A one-dimensional complex A₄B with contact forces

The real line holds four bosons A of mass 5 and charge −1 and one particle B of mass 2 and charge 6. H = Σpᵢ²/2mᵢ + Σgᵢⱼδ(xᵢ − xⱼ) over ten pairs (ħ = 1), with the charges' products g(AA) = 1 and g(AB) = −6. Is A₄B stable, and where is the bottom E of its spectrum?

Decimal bounds, including those on the margin of stability, are rounded outwards (lower ones down, upper ones up). Percentages come from the printed bounds.

A pair of reduced mass μ has the cusp exp(−κ|x|), with κ = −μg: κ(AA) = −1 × 5/2 = −5/2 and κ(AB) = 6 × 10/7 = 60/7. So AB is bound at −½ × 60/7 × 6 = −180/7.

Hall–Post: the internal kinetic energy is the sum of the pairs' relative ones with weights (mᵢ + mⱼ)/22, and each weight divides that pair's energy. Dropping the AA repulsion leaves E ≥ −4 × (180/7)/(7/22) = −15840/49 ≥ −323.2654.

Barta: E is at least the least Hψ/ψ of any positive ψ. The product ψ of the ten cusps cancels every δ, and decays in each gap at the rate a = Σκ of the pairs spanning it. With vᵢ = −∂ᵢ ln ψ/mᵢ, the three orderings up to reflection have
ordering | a | v | Hψ/ψ = −Σ½mv² | probability
AAAAB | 15/14, 50/7, 255/14, 240/7 | −3/14, −17/14, −31/14, −45/14, 120/7 | −45/392 − 1445/392 − 4805/392 − 10125/392 − 14400/49 = −32905/98 | 5/369
AAABA | 15/14, 50/7, 255/14, 15/14 | −3/14, −17/14, −31/14, 60/7, 3/14 | −45/392 − 1445/392 − 4805/392 − 3600/49 − 45/392 = −1255/14 | 160/369
AABAA | 15/14, 50/7, 50/7, 15/14 | −3/14, −17/14, 0, 17/14, 3/14 | −45/392 − 1445/392 − 1445/392 − 45/392 = −745/98 | 68/123
The least value, in AAAAB, proves E ≥ −32905/98 ≥ −335.7654. The probabilities go as 1/Πa, halved for AABAA with no separate mirror image, and averaging gives E ≤ −3905/82 ≤ −47.6219.

The v need not be a gradient. Squaring ∂ᵢ + mᵢvᵢ proves E ≥ −max Σ½mv² whenever the separation speeds of two neighbours, before and after their exchange, add up to at least −2g: −2 for AA and 12 for AB. The optimum rounds to this, with v reversed and negated in mirror images.
ordering | v | Σ½mv²
AAAAB | 0, −0.33, −1.33, −2.33, 9.98 | 117.86715
AAABA | −1.19, −2.19, −3.19, 4.91, 4.6 | 117.97885
AABAA | −2.9, −3.9, 0, 3.9, 2.9 | 118.1
In AAAAB, for instance, AA has 2 × (−0.33) = −0.66, AA has 2 × (−1) = −2 and AB has 12.31 − 0.31 = 12 with AAABA. Hence E ≥ −118.1.

For an upper bound, let the rate in a gap depend freely on the two groups that it separates: a = 10.7 for A–A₃B, 24.9 for B–A₄, 19.2 for A₂–A₂B and 23.8 for AB–A₃.
ordering | probability | v | Σ½mv² | contacts Σga
AAAAB | 0.2097 | −2.14, −1.7, −0.92, −0.22, 12.45 | 175.9 | 10.7 + 19.2 + 23.8 − 149.4 = −95.7
AAABA | 0.4879 | −2.14, −1.7, −0.92, 6.55, 2.14 | 75.14 | 10.7 + 19.2 − 142.8 − 64.2 = −177.1
AABAA | 0.3024 | −2.14, −1.7, 0, 1.7, 2.14 | 37.35 | 10.7 − 115.2 − 115.2 + 10.7 = −209
The unrounded entries give E ≤ −84.8386, and sums of 3, 8 and 24 such functions, with identical particles told apart and then symmetrized, give −90.2068, −91.4829 and −92.1680 (13 s).

Against E ≤ −92.1680, relative gaps are 251% for Hall–Post, 264% for Barta and 28% for the unrounded v, whose bound is −117.9523 (10 ms). Dropping the AA repulsion lowers that to −144.362. Uncertified, the optimum's multipliers (and the trial state) give probability 0.380 (0.466) to AAABA, 0.183 (0.268) to AABAA and 0.437 (0.266) to AAAAB, while ⟨δ⟩ is 3.06 (4.96) for AA and 10.59 (8.90) for AB.

The same bound on the fragments gives thresholds of at least −87.8042 for A + A₃B, at least −56.4611 for A₂ + A₂B, −180/7 for AB + A₃ and 0 for B + A₄. So A₄B is stable, by at least 4.3638, or about 4.7% of |E|.